A ground-state bootstrap for the compass ladder in a field

Each cell n ∈ ℤ has two spins ½, with Pauli matrices (Xₙ, Yₙ, Zₙ) and (X′ₙ, Y′ₙ, Z′ₙ), and

H = Σₙ [−XₙXₙ₊₁ − X′ₙX′ₙ₊₁ + ZₙZ′ₙ − Zₙ − Z′ₙ].

Without a trial state, bound ⟨Z′ₙZₙ₊₁⟩ and the energy per cell, e, in every translation-invariant ground state.

Bounds are rounded outwards (lower ones down, upper ones up). Widths and percentages come from the printed bounds.

A ground state is stationary and no local operator A can lower its energy, so ⟨[H, A]⟩ = 0 and ⟨A†[H, A]⟩ ≥ 0. For example,

[H, Xₙ] = 2i(−Yₙ + YₙZ′ₙ),
[H, Zₙ] = 2i(Xₙ₋₁Yₙ + YₙXₙ₊₁),
[H, X′ₙ] = 2i(−Y′ₙ + ZₙY′ₙ),
[H, Z′ₙ] = 2i(X′ₙ₋₁Y′ₙ + Y′ₙX′ₙ₊₁).

A semidefinite program over locally translation-invariant density matrices on five spins (ordered 1, 1′, 2, …) gives only ⟨Z′ₙZₙ₊₁⟩ ≥ −1. Each line adds one equation, or the real part of one inequality, rescaled and with its strings translated to the origin. It was picked for its gain and brevity, from up to 12 violated ones tried at that step. Its value at the previous optimum and the program's new bound follow.
- A = 2X′₁ + iY′₁ + 2X′₁Z₂: ⟨9Z′₁ − 9Z₁Z′₁ + 8Z′₁Z₂ + 8X₁X₂ + 4Z₁Z₂ + 2X′₁X′₂ − 8Z₁Z′₁Z₂⟩ ≥ 4 (was −8.00), and still ⟨Z′ₙZₙ₊₁⟩ ≥ −1.
- A = X₁Z′₁Y₂: ⟨Z′₁Z₂ − Y₁Y₂ − X₁Z′₁X₂ + Y₁Z′₁Y₂ − X₁Y′₁Y₂X′₂ + X₁Z′₁X₂Z′₂ − X′₁X₂Y′₂Y₃ + X₁Z′₁Z₂X₃⟩ = 0 (was −0.99), and now ⟨Z′ₙZₙ₊₁⟩ ≥ −0.983.
- A = 2X₁X′₁ + iX₁Y′₁: ⟨5Z₁ + 5Z′₁ − 4Z₁Z′₁ + 2X′₁X′₂⟩ ≥ 4 (was 3.43), and now ⟨Z′ₙZₙ₊₁⟩ ≥ −0.968.
- A = 2X′₁ + iY′₁ − iZ₁Y′₁: ⟨4Z₁ + 4Z′₁ − 4Z₁Z′₁ + X₁X₂ + 2X′₁X′₂ − X′₁Z₂X′₂ − Z₁X′₁X′₂⟩ ≥ 4 (was 3.88), and now ⟨Z′ₙZₙ₊₁⟩ ≥ −0.962.

Starting afresh from ⟨Z′ₙZₙ₊₁⟩ ≤ 1:
- A = 2X₁X′₁ + iX₁Y′₁ + iY₁X′₁: ⟨4Z₁ + 4Z′₁ − 4Z₁Z′₁ + X₁X₂ + X′₁X′₂⟩ ≥ 4 (was 0.00), and still ⟨Z′ₙZₙ₊₁⟩ ≤ 1.
- A = X₁Z′₁Y₂: ⟨Z′₁Z₂ − Y₁Y₂ − X₁Z′₁X₂ + Y₁Z′₁Y₂ − X₁Y′₁Y₂X′₂ + X₁Z′₁X₂Z′₂ − X′₁X₂Y′₂Y₃ + X₁Z′₁Z₂X₃⟩ = 0 (was 1.08), and now ⟨Z′ₙZₙ₊₁⟩ ≤ 0.984.
- A = Y₁Z′₁X₂: ⟨Z₁Z′₁ + X₁X₂ − X₁Z′₁X₂ + Y₁Z′₁Y₂ − Y₁Y′₁X₂X′₂ − Y₁Z′₁Y₂Z′₂ − X′₁Y₂Y′₂X₃ + X₁Z₂Z′₂X₃⟩ = 0 (was 0.27), and now ⟨Z′ₙZₙ₊₁⟩ ≤ 0.975.
- A = X₁X′₁Y₂X′₂: ⟨X′₁Z₂X′₂ − X₁X′₁X₂X′₂ + X₁X′₁Y₂Y′₂ + X₁Y′₁Y₂X′₂ + Y₁X′₁Y₂X′₂ + X₁X′₁Z₂X′₂X₃⟩ = 0 (was 0.24), and now ⟨Z′ₙZₙ₊₁⟩ ≤ 0.971.

Starting afresh from e ≤ 3.408:
- A = X′₁X₂ + iX′₁Y₂ + iY′₁X₂: ⟨7Z₁ + 7Z′₁ − 6Z₁Z′₁ − 4Z′₁Z₂ + 2X₁X₂ − 2Z₁Z₂ + 2X′₁X′₂ − 2Z′₁Z′₂ + 2Z₁Z′₁Z₂ + 2Z′₁Z₂Z′₂⟩ ≥ 4 (was −29.16), and now e ≤ 0.334.
- A = 2X′₁ + 2iY′₁ + X′₁Z₂: ⟨4Z₁ + 9Z′₁ − 9Z₁Z′₁ + 4Z′₁Z₂ + 2X₁X₂ + 4Z₁Z₂ + 8X′₁X′₂ − 4Z₁Z′₁Z₂⟩ ≥ 8 (was −8.00), and now e ≤ −0.226.
- A = 3Z₂ + Z′₁Z₂: ⟨10X₁X₂ + X′₁X′₂ + 3X₁Z′₁X₂ + 3Z′₁X₂X₃⟩ ≥ 0 (was −12.38), and now e ≤ −0.601.

The state may be averaged over complex conjugation and over the Pauli strings that commute with H, which settles many equations. With the remaining ones that fit the window (for single strings A within it), and the inequalities of all A on k adjacent spins, the bounds are as follows. Widths are those of e, relative to the estimate |e| ≈ 2.43569 from the trial state below.

spins | k | equations | ⟨Z′ₙZₙ₊₁⟩ | e | width / |e| | time
4 | 1 | 0 | −1 to 1 | −2.604 to −0.999 | 66% | 0.1 s
5 | 2 | 5 | −0.947 to 0.965 | −2.515 to −0.999 | 62% | 0.3 s
6 | 3 | 36 | −0.464 to 0.542 | −2.481 to −1.428 | 43% | 4 s

A matrix-product state of bond dimension 32 has ⟨Z′ₙZₙ₊₁⟩ = 0.0696 and proves e ≤ −2.43569. On six spins:

conditions | ⟨Z′ₙZₙ₊₁⟩
equations only | −1 to 0.932
equations, k = 1 | −0.763 to 0.881
equations, k = 2 | −0.699 to 0.786
equations, k = 3 | −0.464 to 0.542
e ≤ −2.43569 only | −0.143 to 0.186
equations, k = 3, e ≤ −2.43569 | −0.026 to 0.085

The interval from commutators, of width 1.006, is 3.1 times wider than the one from the trial energy, of width 0.329. On six spins positivity alone gives e ≥ −2.481, and commutators add nothing to these digits. Without a trial state, the best bounds are −0.464 ≤ ⟨Z′ₙZₙ₊₁⟩ ≤ 0.542 and −2.481 ≤ e ≤ −1.428. They come from the first table's row for six spins. The programs' certificates are not printed.